One electron on the bare nuclei of C₅H₈O₂ (SMILES O=C(O)C1CCC1)

The 15 nuclei of C₅H₈O₂ are fixed by this idealized Z-matrix, in bohr and degrees:
O1
C2 O1 2.31
O3 C2 2.56 O1 118.3
C4 C2 2.93 O1 128.5 O3 180
C5 C4 2.93 C2 117.4 O1 51
C6 C5 2.91 C4 87.6 C2 −143
C7 C6 2.91 C5 87.4 C4 24
H8 O3 1.85 C2 103.5 O1 0
H9 C4 2.08 C2 111.2 O1 180
H10 C5 2.07 C4 115.7 C2 99
H11 C5 2.07 C4 114.4 C2 −28
H12 C6 2.06 C5 115.8 C4 142
H13 C6 2.07 C5 113.7 C4 −90
H14 C7 2.07 C4 115.7 C2 −99
H15 C7 2.07 C4 114.4 C2 28
One nonrelativistic electron in ℝ³ has H = −½Δ − Σ Zᵢ/rᵢ in atomic units. We enclose the deepest levels of this ion, C₅H₈O₂⁵³⁺.

Bounds are rounded outwards (lower ones down, upper ones up). Percentages come from the printed numbers.

Near a nucleus Z, the other 14 attract by Φ + U₁ + U₂ + …, where the multipole Uₗ has the angular mean square (Mₗrˡ)²/(2l+1), so M₁ is the field. Its 1s level should be near e = −Z²/2 − Φ. Distances are shown rounded, but all sums use them unrounded.
O1: Φ = 6/2.31 + 8/4.18 + 6/4.73 + 6/6.07 + 6/7.73 + 6/6.04 + 1/4.09 + 1/6.34 + 1/7.48 + 1/5.54 + 1/8.77 + 1/9.35 + 1/7.45 + 1/5.50 ≈ 9.790, so e ≈ −41.790. The fields, 1.1 from C2, 0.46 from O3, 0.27 from C4, 0.16 from C7 and 10 more, combine to M₁ = 2.13; M₂ = 0.592 and M₃ = 0.217.
C2: Φ = 8/2.31 + 8/2.56 + 6/2.93 + 6/5.01 + 6/6.68 + 6/4.99 + 1/3.49 + 1/4.16 + 1/6.21 + 1/5.29 + 1/8.16 + 1/7.92 + 1/6.19 + 1/5.27 ≈ 13.412, so e ≈ −31.412. The fields, 1.5 from O1, 1.2 from O3, 0.70 from C4, 0.24 from C7 and 10 more, combine to M₁ = 0.253; M₂ = 0.768 and M₃ = 0.451.
O3: Φ = 8/4.18 + 6/2.56 + 6/4.59 + 6/6.93 + 6/8.63 + 6/6.92 + 1/1.85 + 1/4.71 + 2×1/7.62 + 1/7.51 + 1/10.3 + 1/9.46 + 1/7.50 ≈ 9.477, so e ≈ −41.477. The fields, 0.92 from C2, 0.46 from O1, 0.29 from H8, 0.29 from C4 and 10 more, combine to M₁ = 1.85; M₂ = 0.465 and M₃ = 0.192.
C4: Φ = 8/4.73 + 2×6/2.93 + 8/4.59 + 6/4.04 + 6/2.92 + 1/6.11 + 1/2.08 + 1/4.26 + 1/4.23 + 1/5.84 + 1/5.03 + 1/4.25 + 1/4.22 ≈ 13.029, so e ≈ −31.029. The fields, 0.70 from C7, 0.70 from C2, 0.70 from C5, 0.38 from O3 and 10 more, combine to M₁ = 0.877; M₂ = 0.375 and M₃ = 0.225.
C5: Φ = 8/6.07 + 6/5.01 + 8/6.93 + 6/2.93 + 6/2.91 + 6/4.02 + 1/8.26 + 1/4.15 + 2×1/2.07 + 1/4.23 + 1/4.19 + 1/5.83 + 1/5.04 ≈ 11.447, so e ≈ −29.447. The fields, 0.71 from C6, 0.70 from C4, 0.37 from C7, 0.24 from C2 and 10 more, combine to M₁ = 1.54; M₂ = 0.240 and M₃ = 0.198.
C6: Φ = 8/7.73 + 6/6.68 + 8/8.63 + 6/4.04 + 2×6/2.91 + 1/10.1 + 1/4.94 + 1/4.25 + 1/4.19 + 1/2.06 + 1/2.07 + 1/4.24 + 1/4.20 ≈ 10.686, so e ≈ −28.686. The fields, 0.71 from C5, 0.71 from C7, 0.37 from C4, 0.24 from H12 and 10 more, combine to M₁ = 1.64; M₂ = 0.281 and M₃ = 0.197.
C7: Φ = 8/6.04 + 6/4.99 + 8/6.92 + 6/2.92 + 6/4.02 + 6/2.91 + 1/8.25 + 1/4.16 + 1/5.83 + 1/5.04 + 1/4.24 + 1/4.18 + 2×1/2.07 ≈ 11.465, so e ≈ −29.465. The fields, 0.71 from C6, 0.70 from C4, 0.37 from C5, 0.24 from C2 and 10 more, combine to M₁ = 1.54; M₂ = 0.241 and M₃ = 0.199.

Cutting space into disjoint balls and their exterior, with Neumann conditions, lowers every level. For a nucleus alone in a ball of radius d, the slopes of hydrogen's regular s and p solutions at Zd give floors, in units of Z²: O (d = 0.7) has its first two levels above −0.503×64 and −0.181×64; C (d = 0.8) has its first two levels above −0.509×36 and −0.193×36; H (d = 0.6) has no level under −2.557. In C2's ball the others attract by at most Σ Z/(distance − 0.8) ≈ 8/1.51 + 8/1.76 + 6/2.13 + 6/4.21 + 6/5.88 + 6/4.19 + 1/2.69 + 1/3.36 + 1/5.41 + 1/4.49 + 1/7.36 + 1/7.12 + 1/5.39 + 1/4.47, which rounds up to 18.4. The exterior's potential is harmonic, so it is lowest on some ball's surface. For each ball, here are that attraction, the floors under its first two levels, and the floor under the potential on its surface.
ball | others | first | second | surface
O1 | 12.1 | −44.3 | −23.7 | −23.6
C2 | 18.4 | −36.8 | −25.4 | −25.9
O3 | 11.7 | −43.9 | −23.3 | −23.2
C4 | 17.1 | −35.5 | −24.1 | −24.6
C5, C7 | 14.9 | −33.3 | −21.9 | −22.4
C6 | 13.9 | −32.3 | −20.9 | −21.4
H9 (the worst H) | 15.3 | −17.9 | – | −17.0
So at most 7 levels lie under ρ = −25.9, set by C2's surface, and the ground energy is at least −44.3, against −1458 for the united atom.

With that count, Temple's lower bound lies about σ²/(−25.9 − e) under the energy of a trial function with variance σ². A plain 1s has σ² ≈ M₁²/Z² + 9M₂²/2Z⁴ + 45M₃²/Z⁶. The factor 1 + Σ Uₗ(1/(lZ²) + r/((l+1)Z)), over l ≤ L, cancels those multipoles and gains about 9M₁²/4Z⁴ + 15M₂²/2Z⁶ + 525M₃²/8Z⁸.
O1: σ² ≈ 2.13²/64 + 0.592²/910 + 0.217²/5825 ≈ 0.071, and with every remainder bounded it is at most 0.072, costing 0.072/15.9 = 0.0045. Polarizing gains 0.0025 + 1.0×10⁻⁵ + 1.8×10⁻⁷, and leaves σ² ≤ 0.00062, 6.2×10⁻⁵, 5.0×10⁻⁵ for L = 1, 2, 3.
C2: σ² ≈ 0.253²/36 + 0.768²/288 + 0.451²/1037 ≈ 0.0040, and with every remainder bounded it is at most 0.0042, costing 0.0042/5.51 = 0.00076. Polarizing gains 0.00011 + 9.5×10⁻⁵ + 7.9×10⁻⁶, and leaves σ² ≤ 0.0024, 0.00027, 2.9×10⁻⁵ for L = 1, 2, 3.
O3: σ² ≈ 1.85²/64 + 0.465²/910 + 0.192²/5825 ≈ 0.054, and with every remainder bounded it is at most 0.054, costing 0.054/15.6 = 0.0035. Polarizing gains 0.0019 + 6.2×10⁻⁶ + 1.4×10⁻⁷, and leaves σ² ≤ 0.00037, 3.8×10⁻⁵, 2.9×10⁻⁵ for L = 1, 2, 3.
C4: σ² ≈ 0.877²/36 + 0.375²/288 + 0.225²/1037 ≈ 0.022, and with every remainder bounded it is at most 0.023, costing 0.023/5.13 = 0.0045. Polarizing gains 0.0013 + 2.3×10⁻⁵ + 2.0×10⁻⁶, and leaves σ² ≤ 0.00054, 8.1×10⁻⁵, 2.1×10⁻⁵ for L = 1, 2, 3.
C5: σ² ≈ 1.54²/36 + 0.240²/288 + 0.198²/1037 ≈ 0.066, and with every remainder bounded it is at most 0.067, costing 0.067/3.55 = 0.019. Polarizing gains 0.0041 + 9.3×10⁻⁶ + 1.5×10⁻⁶, and leaves σ² ≤ 0.00058, 0.00020, 0.00015 for L = 1, 2, 3.
C6: σ² ≈ 1.64²/36 + 0.281²/288 + 0.197²/1037 ≈ 0.075, and with every remainder bounded it is at most 0.076, costing 0.076/2.79 = 0.027. Polarizing gains 0.0047 + 1.3×10⁻⁵ + 1.5×10⁻⁶, and leaves σ² ≤ 0.00079, 0.00024, 0.00019 for L = 1, 2, 3.
C7: σ² ≈ 1.54²/36 + 0.241²/288 + 0.199²/1037 ≈ 0.066, and with every remainder bounded it is at most 0.067, costing 0.067/3.57 = 0.019. Polarizing gains 0.0041 + 9.3×10⁻⁶ + 1.5×10⁻⁶, and leaves σ² ≤ 0.00058, 0.00020, 0.00016 for L = 1, 2, 3.

Lehmann's method treats the 7 functions together: if (H−λ)(H−ρ) is negative on the span of m of them, m levels lie between λ and ρ. Terms between sites are bounded by Cauchy–Schwarz. This and Ritz's upper bounds take 1.2 s of interval arithmetic. The table has each level's enclosure without polarization, its widths before rounding as L grows, and the best enclosure.
level | near | L=0 | widths at L=1, 2, 3 | best | width/Φ
1 | O1 | [−41.7949, −41.7903] | 4×10⁻⁵, 4×10⁻⁶, 3×10⁻⁶ | [−41.792906, −41.792902] | 4×10⁻⁵%
2 | O3 | [−41.4809, −41.4774] | 2×10⁻⁵, 2×10⁻⁶, 2×10⁻⁶ | [−41.479288, −41.479286] | 2×10⁻⁵%
3 | C2 | [−31.41252, −31.41175] | 0.0004, 5×10⁻⁵, 6×10⁻⁶ | [−31.411978, −31.411971] | 5×10⁻⁵%
4 | C4 | [−31.0338, −31.0294] | 0.0001, 2×10⁻⁵, 4×10⁻⁶ | [−31.030793, −31.030788] | 4×10⁻⁵%
5 | C7 | [−29.484, −29.464] | 0.0002, 5×10⁻⁵, 4×10⁻⁵ | [−29.46917, −29.46912] | 0.0004%
6 | C5 | [−29.466, −29.446] | 0.0002, 5×10⁻⁵, 4×10⁻⁵ | [−29.45104, −29.45099] | 0.0004%
7 | C6 | [−28.714, −28.686] | 0.0003, 8×10⁻⁵, 6×10⁻⁵ | [−28.69101, −28.69094] | 0.0007%

Only the rounding of the Z-matrix makes Φ differ within {C5, C7}, which symmetry would make equivalent. The O levels spread over at least 0.313, from O1 up to O3. The C levels spread over at least 2.72, from C2 up to C6. To more digits C6's e is in [−28.6862620, −28.6862619], so level 7 lies between 0.00467 and 0.00475 below it. The balls' −44.3 was 6.0% too low.